Lowest energy at 10 flux quanta per cell in a rectangular lattice with plane group p2gg

A spinless charge in the infinite plane has H = (−i∇ − A)² + V, with

V = 0.5 C₁ − 0.3 C₂ − 0.3 C₃
C₁ = cos x cos y
C₂ = cos 2x
C₃ = sin 2x sin y

The coordinates are the phases bᵢ·r of the cell's reciprocal basis, so ∇² = ∂x² + 2∂y², with energies in units of ħ²b₁²/2m. Reciprocal vectors G = (h, j) have integer entries, and |G|² = h² + 2j². Lengths are in units of 1/b₁. The field B = curl A is uniform, and B times the cell's area is 2π × 10. Bound the bottom E₀ of the spectrum.

Bounds are rounded outwards (lower ones down, upper ones up) unless marked ≈, and the factors exp(−X/2) and √(1 − exp(−X)) below are rounded up. Percentages come from the printed numbers.

The cell's area is 4π²/√2, so B ≈ 2.2507908, and without V the Landau levels are (2n + 1)B. Term by term V ≥ −(0.5×1 + 0.3×1 + 0.3×1) = −1.1, and subdividing the cell proves V ≥ v = −0.801. Hence E₀ ≥ B + v ≥ 1.449. By the diamagnetic inequality, E₀ is also at least its value with no field, which plane waves put above −0.039. To mix the two, let K = (−i∇ − A)² ≥ B and write H = 0.9K + (0.1K + V). The bracket is at least the bottom of −0.1∇² + V, which plane waves put above −0.347. So E₀ ≥ 0.9B − 0.347 ≥ 1.678, better than either.

Let P project on the lowest Landau level. It turns a wave exp(iG·r) into exp(−X/2) times a unitary, with X = |G|²/2B. These are the waves of V and V²:

wave | G² | sum of coefficients' sizes ≤ | X | exp(−X/2) ≤
C₁ | 3 | 1 | 0.666 | 0.717
C₂ | 4 | 1 | 0.889 | 0.642
C₃ | 6 | 1 | 1.333 | 0.514
C₄ = cos 2y | 8 | 1 | 1.777 | 0.412
C₅ = sin x sin 2y | 9 | 1 | 1.999 | 0.369
C₆ = cos 3x cos y | 11 | 1 | 2.444 | 0.295
C₇ = cos 2x cos 2y | 12 | 1 | 2.67 | 0.264
C₈ = cos 4x | 16 | 1 | 3.55 | 0.170
C₉ = sin 3x sin 2y | 17 | 1 | 3.78 | 0.152
C₁₀ = sin 4x sin y | 18 | 1 | 4.00 | 0.136
C₁₁ = cos 4x cos 2y | 24 | 1 | 5.33 | 0.070

So ‖PVP‖ ≤ 0.5×0.717 + 0.3×0.642 + 0.3×0.514 = 0.7053. Each wave leaks out of the level with amplitude √(1 − exp(−X)), so the squared coupling to higher levels is at most (0.5×0.698 + 0.3×0.768 + 0.3×0.859)² ≤ 0.701. It's also at most ‖PV²P‖, and
V² = 0.13 − 0.15 C₁ + 0.0625 C₂ + 0.04 C₄ − 0.075 C₅ − 0.15 C₆ + 0.0625 C₇ + 0.0225 C₈ − 0.075 C₉ + 0.09 C₁₀ + 0.0225 C₁₁
makes that at most 0.13 + 0.15×0.717 + 0.0625×0.642 + 0.04×0.412 + 0.075×0.369 + 0.15×0.295 + 0.0625×0.264 + 0.0225×0.17 + 0.075×0.152 + 0.09×0.136 + 0.0225×0.07 ≤ 0.412. The two blocks of H are at least B − 0.7053 ≥ 1.5454 and 3B + v ≥ 5.9513. The 2×2 matrix with that diagonal and squared coupling 0.412 gives E₀ ≥ 1.453, which is no improvement. From above, the level's Gaussian state damps each wave by exp(−X). Centred at (0, 1)π, where C₁ ≈ −1.00, C₂ ≈ 1.00 and C₃ ≈ 0, it gives E₀ ≤ 1.871.

The unitaries for (1, 0) and (0, 1) commute up to exp(±2πi × 1/10), so they reduce to 10×10 clock and shift matrices, times phases exp(iθ₁) and exp(iθ₂). Now let P keep N levels. At each θ, Ritz's method gives an upper bound. Any E < (2N + 1)B + v is a lower one if no eigenvalue falls below it on subtracting [PV²P − (PVP)²]/[(2N + 1)B + v − E] (Schur). The best state's energy is stationary in θ, so a grid of half-spacing δ misses it by at most ½Σ|V(G)|(|h| + |j|)²δ² ≈ 2.95δ², an allowance that the lower bounds include.

N | (2N + 1)B + v | E₀ ≥ | E₀ ≤ | width/(B − E₀) | allowance for θ | time
1 | 5.95 | 1.830 | 1.856 | 6.3% | 0.00010 | 1.4 s
2 | 10.45 | 1.8361 | 1.8396 | 0.85% | 0.00010 | 1.4 s
4 | 19.46 | 1.83666 | 1.83686 | 0.048% | 0.00010 | 2.9 s
8 | 37.46 | 1.836672 | 1.836772 | 0.024% | 0.00010 | 9.5 s

So 1.836672 ≤ E₀ ≤ 1.836772, and the lattice lowers the energy by between 0.414018 and 0.414119. The lowest level's upper bound alone finds 95% of the proved 0.414018. At other fields:

flux quanta | B | E₀ | B − E₀
0 | 0 | [−0.039, −0.038] | [0.038, 0.039]
5 | 1.1254 | [0.874, 0.876] | [0.249, 0.252]
10 | 2.2507908 | [1.836672, 1.836772] | [0.414018, 0.414119]
20 | 4.5016 | [3.928, 3.931] | [0.570, 0.574]